Antiferromagnetic spin-1 bosons on the sawtooth chain at filling 1

Each site of the infinite sawtooth chain (a base chain of A sites, with a tip B joined to both ends of each base bond) holds any number of spin-1 bosons, with Cartesian components a, b, c, total number n and total spin S. An A site (1/2 of all) has 2 tip bonds and 2 base bonds, and a B site has 2 tip bonds.
H = −Σ_tip K_ij − Σ_base K_ij + Σ u_i, with K_ij = a_i†a_j + b_i†b_j + c_i†c_j + h.c. and u = 6n(n − 1) + 0.6(S² − 2n).
Bound e, the lowest energy per site at mean density ⟨n⟩ = 1.

Bounds and percentage ranges are rounded outwards (lower ends down, upper ends up). Gaps and other percentages come from the printed numbers.

Anderson's bound writes H as a sum of overlapping cluster Hamiltonians h, each at least its lowest level. A chemical potential handles the density: replacing u by v = u − 5n shifts e by −5. Each h conserves N = Σ n, so small N can be diagonalized (levels at or near the minimum are rounded down, to certified floors). For the tail of large N, h is bounded by a sum of one-site floors, since ±K_ij ≤ n_i + n_j, and S² ≥ 0 gives u ≥ −7.2n + 6n².
A tip bond, from A to B, has h = −K₁₂ + ¼v₁ + ½v₂. For N = 0…3 the lowest levels are 0, −3.054, −4.6409, −3.983. For whole n the floor is 1.5n² − 4.05n ≥ 2n − 6.1 on A and 3n² − 7.1n ≥ 2n − 6.2 on B, so h ≥ 2N − 12.3, which is at least −4.3 from N = 4 on.
A base bond has h = −K₁₂ + ¼(v₁ + v₂). For N = 0…4 the lowest levels are 0, −2.25, −3.6324, −3.38, −2.022. For whole n the floor is 1.5n² − 4.05n ≥ 3n − 8.1 on each end, so h ≥ 3N − 16.2, which is at least −1.2 from N = 5 on.
So e ≥ 5 − 4.6409 + 1/2 × (−3.6324) ≥ −1.458.

Trial states bound e from above. The best Gutzwiller product of one-site states that was found has probabilities P(0), P(1), … ≈ 0.120, 0.750, 0.127, 0.003, <0.001, … with a condensate amplitude of 0.76 on A, and 0.076, 0.861, 0.062, 0.001, <0.001, … with a condensate amplitude of 0.58 on B. From its unrounded amplitudes, on-site energy 1.132 and hopping −1.475 give e ≤ −0.343. Products of clusters of 2 sites, holding 1/2 of the tip bonds, give −0.405. A pair gas starts from n = 1 everywhere, each site in its lowest state, with energy 0. Exciting a bond to the normalized first-order correction to its two sites costs Δ = 11.45, with matrix element τ = 1.976 on tip and base bonds. Let ψ be the square root of a distribution that excites disjoint bonds with weight y² each, y = 0.15. As ψ ≥ 0 and no off-diagonal element of H is positive, other hops can be dropped, and a bond that is excited with probability w adds at most w(Δ − 2τ/y). The monomer–dimer recursion gives w ≥ 0.02027 and 0.01943. With 1 and 1/2 bonds per site that adds at most −0.446, so e ≤ −0.446. Matrix-product states of bond dimension 2, 4 and 8 give −0.519, −0.642 and −0.650.

In the table, a cluster's bonds first have equal weights within a class, each with its share of its ends. Then each u, n and bond gets its own weight. The chemical potential is optimized for every entry. Sectors up to the listed N are certified one by one, on symmetric states, which hold the lowest level by Perron–Frobenius. Gaps from the reweighted bounds to −0.650 are relative to T = 1.42, the size of the hopping energy in the matrix-product state.
clusters | sites | N ≤ | states in the largest sector | e ≥ (equal) | e ≥ (reweighted) | gap | seconds
bonds | 2, 2 | 11 | 4368 | −1.457 | −1.442 | 56% | 0.8
pairs of adjacent bonds of one class | 3, 3, 3 | 8 | 6582 | −1.073 | −1.000 | 25% | 3
triangles | 3 | 8 | 6582 | −1.015 | −1.015 | 26% | 0.5

Once averaged over the lattice's symmetries, a state has the same ⟨n⟩, ⟨u⟩ and ⟨K⟩ throughout each class, and reweighting exploits that. The optimum of the equally weighted pairs of adjacent bonds of one class has these uncertified averages (leaving out a cluster whose bonds' best weights are nearly 0, where any missing share lies):
part | averages | its best share of the class's u or K
α: 1 B site of degree 2 | ⟨n⟩ = 0.99, ⟨u⟩ = 0.74 | 1.00
β: 2 A sites of degree 1 | ⟨n⟩ = 1.00, ⟨u⟩ = 0.69 | 0.34
2 tip bonds α–β | ⟨K⟩ = 1.16 | 0.99
γ: 1 A site of degree 2 | ⟨n⟩ = 1.03, ⟨u⟩ = 1.61 | 0.47
δ: 2 A sites of degree 1 | ⟨n⟩ = 0.99, ⟨u⟩ = 1.02 | 0.18
2 base bonds γ–δ | ⟨K⟩ = 1.51 | 1.00
After reweighting, ⟨u⟩ = 0.90 on B sites, ⟨u⟩ = 0.95 on A sites, ⟨K⟩ = 1.27 on tip bonds and ⟨K⟩ = 1.30 on base bonds. Leaving the weights of n, of u or of the bonds unoptimized gives −1.043, −1.070 or −1.031. With all weights free, also making equivalent sites agree on every P(n) up to n = 4 gives −0.997. Thus −0.997 ≤ e ≤ −0.650, and the Gutzwiller bound is too high by 21% to 47% of T.

With the hopping scaled by s, using reweighted triangles:
s | e ≥ | Gutzwiller e ≤
1/4 | −0.059 | 0.000
1/2 | −0.251 | 0.000
3/4 | −0.577 | −0.055
5/4 | −1.535 | −0.767
3/2 | −2.114 | −1.274
2 | −3.393 | −2.436
As e is concave in s, the true hopping energy at s = 1 is at least (−3.393 + 0.65)/1 = −2.743 and at most (−0.65 + 0.251)/0.5 = −0.798.